The order of 2 forms of CAlN, by two-sided energy bounds

A. AlCN is linear, in the order Al–C–N along z. It has Al–C = 2.03 Å and C–N = 1.17 Å. Its state is the lowest ¹A₁ in C₂v, from 7σ² 8σ² 2π⁴ 9σ².
B. AlNC is linear, in the order Al–N–C along z. It has Al–N = 1.87 Å and N–C = 1.19 Å. Its state is the lowest ¹A₁ in C₂v, from 7σ² 2π⁴ 8σ² 9σ².

At each geometry Ĥ is the Coulomb Hamiltonian of 10 electrons (16 more are frozen) in 10 orbitals: the highest occupied orbitals of restricted Hartree–Fock in cc-pVTZ, and the virtual combinations that complete the STO-3G space by largest overlap, less the highest. Its rounded integrals define a finite-basis problem, not the continuum one. Bound the energy differences, in mEh, from k Lanczos steps on each Hartree–Fock (HF) determinant. Bounds are rounded outwards. Widths are taken from the printed bounds; other table entries, intermediate steps and diagnostics use unrounded values.

As exceptions, Ritz differences, bounds on differences and percentages based on them come from bounds that are already rounded. The percentage after “at least” is rounded down.

Count each spectrum from its own HF energy (−334.260 Eh for A), so that the first Lanczos element is a₁ = 0. Later diagonal elements are a_k, and off-diagonal ones b_k. β is the second level rounded down, proved by an untimed Cholesky factorization of the whole matrix with its lowest state lifted. Percentages are the largest uncertified weights of excitations.
form | HF energy | states | second level | β | largest part of b₁² | b₁ | a₂ | b₂
A | 0 | 4984 | 64% 2π → 3π | 265 | 42% 2π² → 4π² | 369.40 | 1319.25 | 551.57
B | −19.61161 | 4984 | 61% 2π → 3π | 272 | 38% 2π² → 4π² | 331.26 | 1345.64 | 650.95

The lowest Ritz value U is an upper bound, and Temple's U − σ²/(β − U) a lower one. Lehmann's, the best from the same moments, is the lowest level after adding the diagonal element that makes β an eigenvalue. Take k = 2. For B, U = 1345.64/2 − √(1345.64²/4 + 331.26²) ≈ −77.13, with the residual σ = 650.95×77.13/√(331.26² + 77.13²) = 147.62, so Temple gives −77.13 − 147.62²/349.13 ≈ −139.6. Lehmann's extra element is 272 + 650.95²/(1345.64 − 272 + 331.26²/272) = 558.9, which gives −128.1. For A, U = 1319.25/2 − √(1319.25²/4 + 369.40²) ≈ −96.39, with the residual σ = 551.57×96.39/√(369.40² + 96.39²) = 139.26, so Temple gives −96.39 − 139.26²/361.39 ≈ −150.1. Lehmann's extra element is 265 + 551.57²/(1319.25 − 265 + 369.40²/265) = 458.9, which gives −142.8.

To enclose the difference between A and B (uncertified, 0.9709), start from that of the HF energies, add a bound on the first one's correlation energy, and subtract the opposite bound on the second's. The correlation energies shown use Lehmann's bound:
k | ms | correlation, B | correlation, A | Ritz difference (no bound) | Temple | Lehmann | width/difference
1 | 33 | [−403.5, 0] | [−515.0, 0] | 19.6 | [−495.4, 423.2] | [−495.4, 423.2] | 950
2 | 68 | [−128.1, −77.1] | [−142.8, −96.3] | 0.4 | [−53.4, 63.0] | [−46.1, 51.5] | 100
3 | 100 | [−98.0, −87.4] | [−115.5, −106.3] | 0.71 | [−11.6, 15.1] | [−8.5, 11.4] | 20
4 | 130 | [−93.3, −89.7] | [−111.4, −108.4] | 0.91 | [−4.3, 7.2] | [−2.1, 4.6] | 6.9
6 | 200 | [−91.22, −90.72] | [−109.75, −109.43] | 0.90 | [0.39, 1.92] | [0.58, 1.41] | 0.85
8 | 260 | [−90.931, −90.860] | [−109.555, −109.512] | 0.96 | [0.886, 1.087] | [0.916, 1.031] | 0.12
10 | 330 | [−90.891, −90.879] | [−109.530, −109.522] | 0.97 | [0.954, 0.996] | [0.960, 0.981] | 0.022
12 | 400 | [−90.885, −90.882] | [−109.525, −109.523] | 0.97 | [0.967, 0.976] | [0.968, 0.974] | 0.0062

Against the uncertified −90.88 and −109.52, the printed upper bounds at k = 4 are off by 1.18 and 1.12, which cancel to 0.06 in their difference. In the enclosure they add, along with Lehmann's 2.42 and 1.88, to 6.6 before its own rounding. The first row to prove that A lies above B is k = 6. Correlation within this space lowers the difference by at least 95%.

form | largest weights (uncertified) | correlation, k = 12 | above B | kJ/mol | CCSD(T), kJ/mol
A | 91% RHF and 2.8% 2π² → 4π² | [−109.525, −109.523] | [0.968, 0.974] | [2.54, 2.56] | 21.3
B | 92% RHF and 2.1% 2π² → 4π² | [−90.885, −90.882] | 0 | 0 | 0

No other symmetry of the same spin in this space falls below these bounds. The last column, uncertified, correlates the valence electrons in all of cc-pVTZ. It puts A 735% above the middle of its interval, an effect of the small space that the bounds do not cover.